A strict-correlation bound on the ground state of three electrons hopping on 8 sites of a face-centred cubic lattice

A finite lattice model has three spin-polarized electrons, at most one per site. With coordinates in units of 1/√2, the sites are A (2,1,0), B (1,1,1), C (0,2,1), D (2,2,1), E (1,3,1), F (0,1,2), G (1,2,2), H (0,0,3). The softened Coulomb pair energy 180/(r + 2) is rounded to w = 60, 53, 48, 45, 40, 39 at squared distances r² = 1, 2, 3, 4, 6, 7. A uniform field, adding 6 per unit of the first coordinate, gives the rounded site energies v = A 12, B 6, C 0, D 12, E 6, F 0, G 6, H 0. With n_i counting the particles on site i, the Hamiltonian is Ĥ = T + Σ v_i n_i + W, where W is the total repulsion and T hops with amplitude −t = −5 along the bonds AB, AD, BC, BD, BF, BG, CE, CF, CG, DE, DG, EG, FG, FH. E₀ is its lowest eigenvalue.

Bounds are rounded outwards (lower ones down, upper ones up). Gaps come from the printed numbers.

The pair energies are
   B  C  D  E  F  G  H
A 60 48 60 48 45 48 39
B    60 60 53 60 60 48
C       53 60 60 60 45
D          60 48 60 40
E             48 60 39
F                60 60
G                   48

Upper bounds. Without hopping, a best configuration (list of occupied sites) is ACH, with repulsion 48 + 39 + 45 = 132 and site energy 12, so E₀ ≤ 144. A trial vector from diagonalizing 56 states gives E₀ ≤ 126.86, with ⟨n⟩ = A 0.71, B 0.14, C 0.43, D 0.18, E 0.31, F 0.11, G 0.17, H 0.95. Gaps are relative to the 17.14 that hopping gains.

Lower bounds. For any potential u, Ĥ = (T + Σ (v_i + u_i) n_i) + (W − Σ u_i n_i). The first part describes free fermions, and is at least the sum of its lowest filled levels, which are rounded down here. The second is classical, and is at least its minimum over the 56 configurations.
1. Take u = 0. The filled levels sum to −15.65 − 3.21 + 2.51 = −16.35. The classical minimum is 126, at AEH. So E₀ ≥ 109.65 (gap 100%).
2. Take u = −v, which leaves bare hopping. The filled levels sum to −19.88 − 6.33 − 3.96 = −30.17. The classical minimum is 132 + 12 = 144, at ACH (tied with AEH). So E₀ ≥ 113.83 (gap 76%).
3. Take the mean field of the trial occupations, Σ_{j≠i} w_ij ⟨n_j⟩, rounded and shifted: u = (17, 70, 42, 58, 43, 69, 62, 0). The filled levels sum to −0.37 + 27.54 + 35.70 = 62.87. The classical minimum is 168 − 197 = −29, at BDF. So E₀ ≥ 33.87 (gap 543%).
4. Maximize over u, which is Kohn–Sham theory with the strictly correlated functional, and round: u = (0, 14, 6, 6, 0, 16, 9, 1). The filled levels sum to −7.51 − 0.20 + 7.24 = −0.47. The classical minimum is 132 − 7 = 125, at ACH (tied with AEF, AEH, AGH, BEH, CDH and DFH). So E₀ ≥ 124.53 (gap 14%).

Before u is rounded, mixtures of the free ground states and of the classical minima share one density, A 0.58, B 0.19, C 0.45, D 0.23, E 0.33, F 0.15, G 0.18, H 0.90 (uncertified; rounding makes them total 3.01). The determinant of the filled levels is itself a trial state, with energy at most 128.0. The gap of 2.33 has two sources: the trial vector lies 0.65 above step 4's sum of levels and 1.68 above its classical minimum. Eight of the vector's likeliest configurations are
configuration | repulsion W | Σu | W − Σu above its minimum | probability
ACH | 48 + 39 + 45 = 132 | 7 | 0 | 0.270
AEH | 48 + 39 + 39 = 126 | 1 | 0 | 0.200
AGH | 48 + 39 + 48 = 135 | 10 | 0 | 0.117
CDH | 53 + 45 + 40 = 138 | 13 | 0 | 0.087
BEH | 53 + 48 + 39 = 140 | 15 | 0 | 0.044
BCH | 60 + 48 + 45 = 153 | 21 | 7 | 0.044
AFH | 45 + 39 + 60 = 144 | 17 | 2 | 0.042
DEH | 60 + 40 + 39 = 139 | 7 | 7 | 0.040

Changing the hopping, with u optimized anew and each gap relative to that hopping's gain:
t | E₀ ≥, with u = 0 | E₀ ≥, best u | E₀ ≤ | gap
1 | 125.1 | 142.164 | 142.390 | 14%
3 | 119.5 | 134.46 | 135.87 | 17%
5 | 109.6 | 124.53 | 126.86 | 14%
10 | 81.0 | 97.37 | 100.91 | 8.2%
30 | −38.6 | −18.87 | −13.66 | 3.3%
100 | −460.4 | −437.88 | −432.36 | 0.96%